Temple and Schur bounds for Fe₄ as a three-armed star

All 4 sites are Fe³⁺ (s = 5/2). H = Σ J Sᵢ·Sⱼ over 3 bonds (model values, cm⁻¹):
J = 12 on 1–3
J = 9 on 1–2
J = 8 on 1–4
Bound E(S), the lowest energy of total spin S, and find the ground state's spin.

Bounds are rounded outwards (lower ones down, upper ones up), and the squared elements w and the terms of Schur's sum are rounded up. Errors and differences come from the printed numbers.

With S(…) summing spins, H is H₀ = 9 S₁·S(2,3,4) plus V = 3 S₁·S₃ − S₁·S₄. If S(2,4) and S(2,3,4) have spins a and b, H₀ has Kambe's levels ε = −4.5 b(b+1) + 4.5 S(S+1) − 39.375. Piece by piece,
  3 S₁·S₃ ≥ −3×(5/2)×(5/2 + 1) = −26.25
  −S₁·S₄ ≥ −(5/2)×(5/2) = −6.25
So V ≥ −26.25 − 6.25 = −32.5.

By Weyl, a sector's nth level is at least its nth ε − 32.5; ρ is this bound for n = 2. Its first Kambe state has ⟨H⟩ = η ≥ E, where each bond of V adds J × projection factors × the dot product of the groups it joins. V's squared elements w to other states follow from 6j symbols, and only nonzero ones are listed. Temple gives E ≥ η − Σw/(ρ − η) if η < ρ. The Schur complement gives E ≥ L if L < ρ and Σ w/(ε − 32.5 − L) ≤ η − L.

S = 5, 21 multiplets: (a, b) = (5, 15/2) at ε = −191.25, (4, 13/2) at −123.75, (5, 13/2) at −123.75, (3, 11/2) at −65.25, …
  η = −191.25 + 3×(1/3)×(−85/4) − 1×(1/3)×(−85/4) = −2465/12, between −205.4167 and −205.4166, and ρ = −156.25.
  To (4, 13/2) at −123.75: w < 2.381
  To (5, 13/2) at −123.75: w = (2×3 + 1)²×50/63 < 38.89
  Temple: E ≥ −205.4167 − 41.271/49.1666 ≥ −206.257.
  Schur: L = −206.243 works, as 2.381/49.993 + 38.89/49.993 ≤ 0.0477 + 0.778 = 0.8257 ≤ 0.8263.

S = 4, 24 multiplets: (a, b) = (4, 13/2) at ε = −168.75, (5, 13/2) at −168.75, (3, 11/2) at −110.25, (4, 11/2) at −110.25, …
  η = −168.75 + 3×(5/13)×(−75/4) − 1×(4/13)×(−75/4) = −2400/13, between −184.6154 and −184.6153. The lowest ε is degenerate, so Weyl's E ≥ −201.25 stands.

Diagonalization certifies −205.97481 ≤ E(5) ≤ −205.97480. Errors from that upper end, relative to η − E ≈ −205.4166 + 205.9748 = 0.5582, with Schur and Ritz keeping the lowest Kambe states exactly:
  Weyl: ≥ −223.75 (3184%)
  Temple: ≥ −206.257 (51%)
  1 state: ≥ −206.243 (48%), ≤ −205.4166 (100%)
  3 states: ≥ −205.9768 (0.36%), ≤ −205.9675 (1.3%)
  6 states: ≥ −205.97482 (<0.01%), ≤ −205.97473 (0.013%)
Second-order perturbation theory, −205.4166 − 2.381/67.5 − 38.89/67.5 ≈ −206.028, is too low by 9.5% of η − E.

For other spins Weyl gives E(3) ≥ −178.75 from (3, 11/2), E(6) ≥ −169.75 from (5, 15/2), E(2) ≥ −156.25 from (2, 9/2), and no less for the rest. So S = 5 is lowest, by between −201.25 + 205.9748 = 4.7248 and −184.6153 + 205.97481 = 21.35951 cm⁻¹.